Weighted cluster bounds for the periodic Anderson model on the square lattice of coupled ladders at n = 2

Spin-½ electrons move on an infinite two-dimensional lattice with sites A and B in each cell. Each site i also has a second orbital, labelled i′. Each cell's bonds, with the far end's cell offset in brackets, are of three types:
  α (in ladders): A–B, with t = 1
  β (in ladders): A–A(0,1), B–B(0,1), with t = 1
  γ (between ladders): B–A(1,0), with t = 0.8
Each site has four bonds.

  H = −Σ_bonds t T_ij + Σ_sites [U₂ d_i′ − v T_ii′],

with T_ij = Σ_σ (c†_iσ c_jσ + h.c.), n_i = n_i↑ + n_i↓ and d_i = n_i↑ n_i↓. Here U₂ = 4 and v = 0.75. There are n = 2 electrons per site, or 4 per cell, and e is the ground-state energy per site. How well do clusters of 2 to 4 sites, and stars, bound e from below?

Bounds are rounded outwards (lower ones down, upper ones up), and levels are rounded down unless marked “about”. Unless stated otherwise, gaps and percentages come from the printed numbers.

Single bonds. Sharing each site's terms equally among its bonds writes H − μ Σ (n_i + n_i′), with μ = 1, as a sum of two-site operators h.
  α, 1 per cell: h = −T_12 − 0.1875(T_11′ + T_22′) + (d_1′ + d_2′) − 0.25(n_1 + n_1′ + n_2 + n_2′). With N = 0 to 8 electrons the lowest levels are 0, −0.75 − 0.0625√73 ≥ −1.2841, −2.5677, −2.8437, −3.0572, −2.5285, −1.8396, −0.9375 and 0.
  β, 2 per cell: the same h as α.
  γ, 1 per cell: h = −0.8 T_12 − 0.1875(T_11′ + T_22′) + (d_1′ + d_2′) − 0.25(n_1 + n_1′ + n_2 + n_2′). The levels are 0, −0.65 − 0.0125√1249 ≥ −1.0918, −2.1829, −2.4640, −2.6705, −2.2660, −1.6732, −0.8625 and 0.
A cell has ⟨Σ (n_i + n_i′)⟩ = 4, so e ≥ [−3.0572 + 2 × (−3.0572) − 2.6705 + 1 × 4]/2 ≥ −3.9211.

Stars. Give each site its own terms, with μ = 0.4, and half of each of its bonds. Its neighbours then enter through a single orbital 2, with hopping ½√(Σt²).
  Σt² = 3 × 1² + 0.8², so h = −√0.91 T_12 − 0.75 T_11′ + 4 d_1′ − 0.4(n_1 + n_1′), with lowest levels 0, −1.5097, −2.9380, −3.0314, −2.5059, −1.3442 and 2.4 for N = 0 to 6.
So e ≥ [2 × (−3.0314) + 0.4 × 4]/2 = −2.2314.

Upper bounds come from trial states. Uncorrelated sites, filled at random so as to minimize just the on-site terms, have energy about −1.1749. A Hartree–Fock state in a doubled cell (local spins up to 0.38 per orbital, hardly any net spin) gives e ≤ −1.9140. Separate strips holding 3/4 of the bonds, in matrix-product states of bond dimension 50, give e ≤ −1.8362. A gap is the distance from a lower bound to −1.9140, relative to the energy −1.1749 + 1.9140 = 0.7391 gained over the uncorrelated sites.

Anderson's clusters. Averaging a ground state over the lattice's symmetries keeps its energy and gives equivalent terms equal means. All sites are equivalent. So if a cluster operator h has the same total coefficient, for each type of term, as one cell of H − μ Σ (n_i + n_i′), then 2e − 4μ = ⟨h⟩, which is at least the lowest level λ of h over all sectors of particle number and Sᶻ. Each bound has its own best μ, and a cluster's means refer to a mixture of the lowest states of h with the right density. Several clusters (I, II, …) may share h, and then their λ add. In equal sharing, each of them counts once for every symmetric copy that it has per cell. The table gives the lower bound on e when each total is shared equally, and when the shares are optimized. Sites are named by position, so B10 is site B of cell (1,0).
row | sites | shape | bonds | largest sector | equal weights | optimized | gap | seconds
(a) | A00 B00 A01; B00 B01 A10 | path; path | 1α 1β; 1β 1γ | 400 | −3.1261 | −2.9387 | 139% | 9
(b) | A00 B00 B01 A10 | star | 1α 1β 1γ | 4900 | −2.9868 | −2.6435 | 99% | 470
Optimized, (a) with 3 sites beats every equal-weight row. No row reaches the star bound.

Number the sites as listed, from 1. Row (a) has bonds α 12, β 13 in I and β 12, γ 13 in II. In its certificate, at μ = 0.25, h is the sum over rows of the coefficient times the average of the operators.
operators | equal share | mean at equal shares (uncertified) | optimized coefficient, rounded
T_ii′, total −1.5:
  I: T_11′ | 1/6 | 0.33 | −0.83
  I: T_22′ | 1/6 | 0.94 | 0
  I: T_33′ | 1/6 | 0.94 | 0
  II: T_11′ | 1/6 | 0.37 | −0.67
  II: T_22′ | 1/6 | 0.75 | 0
  II: T_33′ | 1/6 | 1.18 | 0
T_ij on β bonds, total −2:
  I: T_13 | 1/2 | 1.38 | −1.11
  II: T_12 | 1/2 | 1.53 | −0.89
d_i′, total 8:
  I: d_1′ | 1/6 | 0.01 | 4.45
  I: d_2′ | 1/6 | 0.02 | 0
  I: d_3′ | 1/6 | 0.02 | 0
  II: d_1′ | 1/6 | 0.01 | 3.55
  II: d_2′ | 1/6 | 0.01 | 0
  II: d_3′ | 1/6 | 0.02 | 0
n_i, total −0.5:
  I: n_1 | 1/6 | 1.01 | −0.27
  I: n_2 | 1/6 | 1.23 | 0
  I: n_3 | 1/6 | 1.23 | −0.01
  II: n_1 | 1/6 | 1.02 | −0.22
  II: n_2 | 1/6 | 1.19 | 0
  II: n_3 | 1/6 | 1.28 | 0
n_i′, total −0.5:
  I: n_1′ | 1/6 | 0.97 | −0.28
  I: n_2′ | 1/6 | 0.78 | 0
  I: n_3′ | 1/6 | 0.78 | 0
  II: n_1′ | 1/6 | 0.97 | −0.22
  II: n_2′ | 1/6 | 0.85 | 0
  II: n_3′ | 1/6 | 0.70 | 0
The terms that leave no choice add −T_12 on I; −0.8 T_13 on II.
With 0, 1, 2, … electrons the lowest levels are about 0.00, −1.89, −3.74, −3.816, −3.821, −3.825, −3.825, −3.825, −3.825, −3.825, −2.77, −1.01, 3.33 on I; 0.00, −1.51, −3.00, −3.056, −3.056, −3.056, −3.056, −3.056, −3.056, −3.056, −2.22, −0.80, 2.67 on II. The proved minima give e ≥ [−3.8251 − 3.0560 + 0.25 × 4]/2 ≥ −2.9406. A separate certificate, not shown, has less rounded coefficients, and its own minima over all particle numbers give −2.9387. Equal weights let ⟨T_33′⟩ in II exceed ⟨T_11′⟩ in I by 0.85, and the optimum brings both to about 0.64.

Reweighting (a) gains 0.1874, or 15% of its gap at equal weights. By the unrounded bounds of separate runs, reweighting only T_ii′ with T_ij gives 67% of that gain, only n_i with n_i′ gives 25% and only d_i′ gives 1%. Reweighting all but T_ii′ with T_ij gives 32%, all but n_i with n_i′ gives 74% and all but d_i′ gives 83%.

The gap 1.0247 of (a) splits among the terms of H by the difference of their uncertified means:
term | coefficient per site | mean in the bound | in the best trial state | part of the gap
T_ii′ | −0.75 | 0.63949 | 0.86052 | −0.1658
T_ij on α bonds | −0.5 | 1.24512 | 0.71362 | 0.2658
T_ij on β bonds | −1 | 1.38226 | 0.76613 | 0.6161
T_ij on γ bonds | −0.4 | 1.24511 | 0.57432 | 0.2683
d_i′ | 4 | 0.01095 | 0.02101 | 0.0402
These approximate parts add up to 1.0246.

Result: −2.2314 ≤ e ≤ −1.9140, a gap of 43%. The lower bound comes from the stars, as worked above.